One electron on the bare nuclei of hydrogen sulfide

The 3 nuclei of H₂S are fixed by this idealized Z-matrix, in bohr and degrees:
S1
H2 S1 2.55
H3 S1 2.55 H2 93
One nonrelativistic electron in ℝ³ has H = −½Δ − Σ Zᵢ/rᵢ in atomic units. We enclose the deepest levels of this ion, H₂S¹⁷⁺.

Bounds are rounded outwards (lower ones down, upper ones up). Percentages come from the printed numbers.

Near a nucleus Z, the other 2 attract by Φ + U₁ + U₂ + …, where the multipole Uₗ has the angular mean square (Mₗrˡ)²/(2l+1), so M₁ is the field. Its 1s level should be near e = −Z²/2 − Φ. Distances are shown rounded, but all sums use them unrounded.
S1: Φ = 2×1/2.55 ≈ 0.784, so e ≈ −128.784. The fields, 0.15 from H2 and 0.15 from H3, combine to M₁ = 0.212; M₂ = 0.061 and M₃ = 0.035.

Cutting space into disjoint balls and their exterior, with Neumann conditions, lowers every level. For a nucleus alone in a ball of radius d, the slopes of hydrogen's regular s and p solutions at Zd give floors, in units of Z²: S (d = 1) has its first two levels above −0.501×256 and −0.126×256; H (d = 0.6) has no level under −2.557. In S1's ball the others attract by at most Σ Z/(distance − 1) ≈ 2×1/1.55, which rounds up to 1.3. The exterior's potential is harmonic, so it is lowest on some ball's surface. For each ball, here are that attraction, the floors under its first two levels, and the floor under the potential on its surface.
ball | others | first | second | surface
S1 | 1.3 | −129.6 | −33.6 | −17.3
H2 (the worst H) | 8.6 | −11.2 | – | −10.3
So at most one level lies under ρ = −33.6, set by S1's second level, and the ground energy is at least −129.6, against −162 for the united atom.

With that count, Temple's lower bound lies about σ²/(−33.6 − e) under the energy of a trial function with variance σ². A plain 1s has σ² ≈ M₁²/Z² + 9M₂²/2Z⁴ + 45M₃²/Z⁶. The factor 1 + Σ Uₗ(1/(lZ²) + r/((l+1)Z)), over l ≤ L, cancels those multipoles and gains about 9M₁²/4Z⁴ + 15M₂²/2Z⁶ + 525M₃²/8Z⁸.
S1: σ² ≈ 0.212²/256 + 0.061²/14564 + 0.035²/372827 ≈ 0.00018, and with every remainder bounded it is at most 0.00018, costing 0.00018/95.2 = 1.9×10⁻⁶. Polarizing gains 1.5×10⁻⁶ + 1.7×10⁻⁹ + 1.9×10⁻¹¹, and leaves σ² ≤ 2.6×10⁻⁷, 3.4×10⁻⁹, 6.3×10⁻¹¹ for L = 1, 2, 3.

Temple's and Ritz's bounds take 60 ms of interval arithmetic. The table has the level's enclosure without polarization, its widths before rounding as L grows, and the best enclosure.
level | near | L=0 | widths at L=1, 2, 3 | best | width/Φ
1 | S1 | [−128.7843156, −128.7843137] | 3×10⁻⁹, 5×10⁻¹¹, 2×10⁻¹¹ | [−128.784315267, −128.784315266] | 1×10⁻⁷%

To more digits S1's e is in [−128.7843138, −128.7843137], so level 1 lies between 1.46×10⁻⁶ and 1.57×10⁻⁶ below it. The balls' −129.6 was 0.63% too low.